Temple and Lehmann bounds for the Gaussian well in the d wave

In the continuum in three dimensions, H = −∇² + V(r) (ħ = 1, mass ½), with V(r) = −400e^(−r²). Bound the lowest level E with ℓ = 2, using N-term polynomials in r times r³ e^(−8r) or in r² times r³ e^(−9r²) as reduced radial functions. Errors are relative to the binding energy.

Bounds are rounded outwards (lower ones down, upper ones up), and Temple's parameter ρ is rounded down. Errors and the gap come from the printed numbers; errors marked "under" are worst cases, rounded up.

Temple's bound, E ≥ ⟨H⟩ − σ²/(ρ − ⟨H⟩) with σ² = ⟨H²⟩ − ⟨H⟩², follows from (H − E)(H − ρ) ≥ 0. It needs a ρ above ⟨H⟩ and no higher than the rest of this sector's spectrum. Interval arithmetic shows V + 6/r² ≥ −19.17 + 7.26/sinh²(1.1r) − 387.3936 sech²(1.1r). That Pöschl–Teller potential, a constant plus α²s(s − 1)/sinh²(αr) − α²b(b + 1) sech²(αr) with α = 1.1, s = 3 and b = 17.4, adds −α²(b − s − 2n)² to that constant for n nodes. It therefore has its second level at −19.17 − (1.1·12.4)² ≈ −205.22, so take ρ = −206. For reference, node counting gives −268.110736 < E < −268.110735. The tables give the N-term Ritz upper bound, that state's variance and Temple bound, and Lehmann's lower bound. Brackets give errors from the middle of the node count's interval.

For u = r³ e^(−8r), Hu/u = 48/r − 64 − 400e^(−r²). ⟨1/r⟩ = 8/3 ≈ 2.666667 and ⟨e^(−r²)⟩ ≈ 0.8140838, so ⟨H⟩ ≈ −261.634. The square is 2304/r² − 6144/r + 4096 − 38400e^(−r²)/r + 51200e^(−r²) + 160000e^(−2r²), so ⟨H²⟩ ≈ 19660.8 − 16384.0 + 4096.0 − 87668.5 + 41681.1 + 108346.6 ≈ 69732 and σ² ≈ 1280. Temple subtracts 1280/55.63 ≈ 23.01.
With u normalized and ru added, the matrices of 1, H and H² are S ≈ [[1, 0.4375], [0.4375, 0.21875]], H ≈ [[−261.634, −114.571], [−114.571, −55.1455]] and G ≈ [[69732, 30272.7], [30272.7, 14179.5]]. From the unrounded entries, Ritz's equation is λ² + 443.532λ + 47590.4 ≈ 0. Lehmann's bound, the best Temple bound in the span, is the root below ρ of det(G − ρH − λ(H − ρS)), here λ² + 262.766λ − 3973.02 ≈ 0.
N | Ritz | its σ² | its Temple bound | Lehmann
1 | −261.6 (2.4%) | 1280 | −285 (6.3%) | −285 (6.3%)
2 | −261.6 (2.4%) | 1250 | −285 (6.3%) | −277.2 (3.4%)
3 | −266.88 (0.46%) | 205 | −270.3 (0.82%) | −269.5 (0.52%)
4 | −267.71 (0.15%) | 201 | −271.0 (1.1%) | −269.4 (0.48%)
6 | −268.051 (0.022%) | 15.2 | −268.30 (0.071%) | −268.24 (0.048%)
8 | −268.095 (0.0059%) | 11.3 | −268.28 (0.063%) | −268.176 (0.024%)
At N = 8 (1.4 s), the Ritz state's innermost 1% of probability carries 69% of σ², and its outermost 1% carries 12%.

For u = r³ e^(−9r²), Hu/u = 126 − 324r² − 400e^(−r²). ⟨r²⟩ = 7/36 ≈ 0.194444444 and ⟨e^(−r²)⟩ = 17496√38/130321 ≈ 0.827591773, so ⟨H⟩ ≈ −268.036709. The square is 15876 − 81648r² + 104976r⁴ − 100800e^(−r²) + 259200r²e^(−r²) + 160000e^(−2r²), so ⟨H²⟩ ≈ 15876.000 − 15876.000 + 5103.000 − 83421.251 + 39515.329 + 110654.420 ≈ 71851.498 and σ² ≈ 7.821. Temple subtracts 7.821/62.04 ≈ 0.1261.
Adding r²u gives S ≈ [[1, 0.194444], [0.194444, 0.0486111]], H ≈ [[−268.037, −52.2304], [−52.2304, −12.3525]] and G ≈ [[71851.5, 14025.5], [14025.5, 3176.36]]. From the unrounded entries, Ritz's equation is λ² + 469.35395λ + 53959.244 ≈ 0. Lehmann's is λ² + 454.21745λ + 49893.388 ≈ 0.
N | Ritz | its σ² | its Temple bound | Lehmann
1 | −268.036 (0.028%) | 7.82 | −268.163 (0.019%) | −268.163 (0.019%)
2 | −268.054 (0.021%) | 7.21 | −268.171 (0.022%) | −268.158 (0.018%)
3 | −268.110283 (0.00017%) | 0.0801 | −268.11158 (0.00031%) | −268.11142 (0.00026%)
4 | −268.110566 (0.000063%) | 0.0395 | −268.11121 (0.00018%) | −268.11117 (0.00016%)
6 | −268.11073444 (under 6×10⁻⁷%) | 0.000266 | −268.1107388 (1.2×10⁻⁶%) | −268.1107385 (1.1×10⁻⁶%)
At N = 6 (60 ms), the Ritz state's innermost 1% of probability carries 8% of σ², and its outermost 1% carries 64%. The node count's ρ = −202.5 would take Lehmann's bound to −268.1107382 (under 2×10⁻⁶%).

With ρ = −206, the tables give at best −268.1107385 ≤ E ≤ −268.11073444, a gap of 1.5×10⁻⁶%.